A ring of 16 squares around 1/6 of a flux quantum

· A · · ·
B C D E F
G H ○ I ·
J K L M ·
N O P · ·

A flux f = 1/6 threads the hole ○, and the lettered unit squares are field-free, with Neumann walls. Bound the lowest eigenvalue λ₁ of the continuum magnetic Laplacian.

Bounds, including those on the difference between two levels, are rounded outwards (lower ones down, upper ones up). Gaps and that difference come from the printed bounds.

For an upper bound, let ψ have constant modulus, and let its phase change only across the strips from the hole to the outside: D and I of length 1; GH and LP of length 2. They add like resistors, to Σ1/length = 3, so λ₁ ≤ (π/3)²/(16×3) ≤ 0.0229.

From below, split ψ into its means on the squares and a remainder, which costs at least π². That gives 1/λ₁ ≤ 1/a + 1/π², where a is the lowest level of the squares' graph Laplacian, with the phase π/3 on KL and OP. Less 0.00966, that matrix has these Gaussian pivots:

square | neighbours | diagonal | pivot
A | C | 0.99034 | 0.990
B | C G | 1.99034 | 1.990
C | A B D H | 3.99034 | 2.478
D | C E | 1.99034 | 1.587
E | D F I | 2.99034 | 2.360
F | E | 0.99034 | 0.567
G | B H J | 2.99034 | 2.348
H | C G K | 2.99034 | 1.740
I | E M | 1.99034 | 1.213
J | G K N | 2.99034 | 2.383
K | H J L O | 3.99034 | 2.662
L | K M P | 2.99034 | 2.615
M | I L | 1.99034 | 0.744
N | J O | 1.99034 | 1.412
O | K N P | 2.99034 | 1.364
P | L O | 1.99034 | 2.8×10⁻⁵

All 16 are positive, so a > 0.00966 and λ₁ ≥ 0.00965. On Crouzeix–Raviart triangles of diameter h:

h | edges | Liu's bound | linear Ritz | gap/Ritz | time
1 | 108 | 0.0108 | 0.0146 | 26% | 20 ms
1/2 | 408 | 0.0117 | 0.0133 | 12% | 30 ms
1/4 | 1584 | 0.01217 | 0.01277 | 4.7% | 60 ms
1/8 | 6240 | 0.01234 | 0.01258 | 1.9% | 0.2 s

Given Liu's bound on a higher level, Lehmann–Goerisch with quartic elements encloses two.

f | graph bound | given | λ₁ | λ₂ | strips' bound
1/10 | 0.00350 | λ₃ ≥ 0.483 | 0.004528 to 0.004529 | 0.3223 to 0.3225 | π²/1200 ≤ 0.00823
1/6 | 0.00965 | λ₃ ≥ 0.508 | 0.01245 to 0.01246 | 0.2926 to 0.2928 | π²/432 ≤ 0.0229
1/5 | 0.0137 | λ₃ ≥ 0.522 | 0.01780 to 0.01781 | 0.2764 to 0.2766 | π²/300 ≤ 0.0329
3/10 | 0.0298 | λ₃ ≥ 0.558 | 0.03867 to 0.03868 | 0.2275 to 0.2276 | 3π²/400 ≤ 0.0741
2/5 | 0.0485 | λ₃ ≥ 0.584 | 0.06348 to 0.06350 | 0.1847 to 0.1848 | π²/75 ≤ 0.132
9/20 | 0.0560 | λ₃ ≥ 0.591 | 0.07382 to 0.07383 | 0.1697 to 0.1698 | 27π²/1600 ≤ 0.167
1/2 | 0.0592 | λ₃ ≥ 0.593 | 0.07814 to 0.07816 | 0.1638 to 0.1639 | π²/48 ≤ 0.206

At f = 1/2 they avoid crossing by 0.0856 to 0.0858, and the lower quartic state has these probabilities, in percent and uncertified:

   ·  7.3    ·    ·    ·
 8.8  6.9  2.8  0.4  0.2
 9.5  8.2    ○  0.4    ·
10.2  8.9  6.0  2.6    ·
10.6  9.4  7.8    ·    ·